The Neumann gap of a polyomino of 23 squares

· A B C · · · ·
· D E F G H · ·
· I J K L M N O
P Q R S · T U ·
V W · · · · · ·

With ∂ψ/∂n = 0 on the boundary of these 23 unit squares, the continuum −∇² has λ₁ = 0. Bound λ₂. Where does the comparison with a graph lose?

Bounds are rounded outwards (lower ones down, upper ones up). Widths come from the printed bounds.

Let m be the mean of ψ on a square. Over adjacent pairs, Σ(m − m′)² ≤ ∫|∇ψ|², and the variance within the squares is at most ∫|∇ψ|²/π². Adding the variances between and within them gives 1/λ₂ ≤ 1/a + 1/π², where a is the gap of the squares' graph Laplacian.

Dropping AD, BE, DI, EJ, GL, HM, QR, RS, TU and VW leaves a tree. Join every pair of squares by its path. By Cauchy–Schwarz, 23/a is at most the largest total length of the paths through one link.

link | smaller side | sizes | each side's summed distances to it | total length
FK | ABCDEFGH | 8, 15 | 12, 39 | 8×15 + 15×12 + 8×39 = 612
JK | IJPQRVW | 7, 16 | 14, 38 | 7×16 + 16×14 + 7×38 = 602
KL | LMNOTU | 6, 17 | 11, 42 | 6×17 + 17×11 + 6×42 = 541
IJ | IPQVW | 5, 18 | 8, 55 | 5×18 + 18×8 + 5×55 = 509
LM | MNOTU | 5, 18 | 6, 59 | 5×18 + 18×6 + 5×59 = 493
IQ | PQVW | 4, 19 | 4, 73 | 4×19 + 19×4 + 4×73 = 444
MN | NOU | 3, 20 | 2, 78 | 3×20 + 20×2 + 3×78 = 334
CF | ABC | 3, 20 | 3, 60 | 3×20 + 20×3 + 3×60 = 300
PQ | PV | 2, 21 | 1, 93 | 2×21 + 21×1 + 2×93 = 249
BC | AB | 2, 21 | 1, 80 | 2×21 + 21×1 + 2×80 = 223
EF | DE | 2, 21 | 1, 63 | 2×21 + 21×1 + 2×63 = 189
FG | GH | 2, 21 | 1, 63 | 2×21 + 21×1 + 2×63 = 189
PV | V | 1, 22 | 0, 114 | 22 + 114 = 136
AB | A | 1, 22 | 0, 101 | 22 + 101 = 123
NO | O | 1, 22 | 0, 99 | 22 + 99 = 121
NU | U | 1, 22 | 0, 99 | 22 + 99 = 121
QW | W | 1, 22 | 0, 95 | 22 + 95 = 117
DE | D | 1, 22 | 0, 84 | 22 + 84 = 106
GH | H | 1, 22 | 0, 84 | 22 + 84 = 106
MT | T | 1, 22 | 0, 82 | 22 + 82 = 104
JR | R | 1, 22 | 0, 67 | 22 + 67 = 89
KS | S | 1, 22 | 0, 58 | 22 + 58 = 80

So a ≥ 23/612 and λ₂ ≥ 0.0374. The full Laplacian has the diagonal (2, 3, 2, 3, 4, 4, 3, 2, 3, 4, 4, 3, 4, 3, 1, 2, 4, 3, 2, 2, 2, 2, 2). With 0.123 taken off it, the pivots are 1.88, 2.34, 1.45, 2.19, 2.56, 2.42, 2.46, 1.47, 2.21, 2.53, 2.59, 1.68, 2.07, 2.39, 0.459, 1.88, 2.56, 1.38, −0.770, 1.85, 0.734, 1.20, 0.0051. Only S's is negative, so a > 0.123 and λ₂ ≥ 0.121. From above, try a bilinear ψ with these corner values:

  ·  −7  −6  −4  −3   ·   ·   ·   ·
  ·  −8  −7  −4   1   9  12   ·   ·
  ·  −9  −8  −4   3  10  16  22  24
−16 −13 −10  −6   0  13  19  22  24
−16 −15 −13  −6  −5  19  20  21   ·
−17 −16 −16   ·   ·   ·   ·   ·   ·

Summed from A to W, ∫|∇ψ|² = (12 + 40 + 94 + 12 + 76 + 226 + 352 + 168 + 82 + 120 + 292 + 636 + 270 + 144 + 24 + 34 + 76 + 204 + 136 + 172 + 28 + 12 + 34)/6 = 1622/3, ∫ψ² = (1770 + 1012 + 268 + 2310 + 1228 + 148 + 1366 + 5052 + 3640 + 1824 + 256 + 1830 + 7704 + 14112 + 19056 + 8116 + 5890 + 2856 + 712 + 11422 + 15142 + 9222 + 8116)/36 = 30763/9 and ∫ψ = −1/2. Without its mean, ψ gives λ₂ ≤ 0.159. On triangles of diameter h, Crouzeix–Raviart elements with Liu's correction, and conforming linear ones, give these lower and upper bounds:

h | edges | lower | upper | width/upper | time
1 | 152 | 0.130 | 0.159 | 18% | 10 ms
1/2 | 580 | 0.138 | 0.150 | 8.0% | 30 ms
1/4 | 2264 | 0.1418 | 0.1462 | 3.0% | 60 ms
1/8 | 8944 | 0.1431 | 0.1448 | 1.2% | 0.4 s (also bounding λ₃ to λ₆)

Test each step on an accurate normalized trial state, of energy 0.1439 (uncertified). Its Σ(m − m′)² is 0.1234, which is 86% of that energy. Its means carry 98.9% of the norm, and their Rayleigh quotient on the graph is 0.125, against a ≈ 0.123. The largest jumps in m are 0.14 at LM, 0.14 at KL, 0.12 at FG and 0.099 at GH.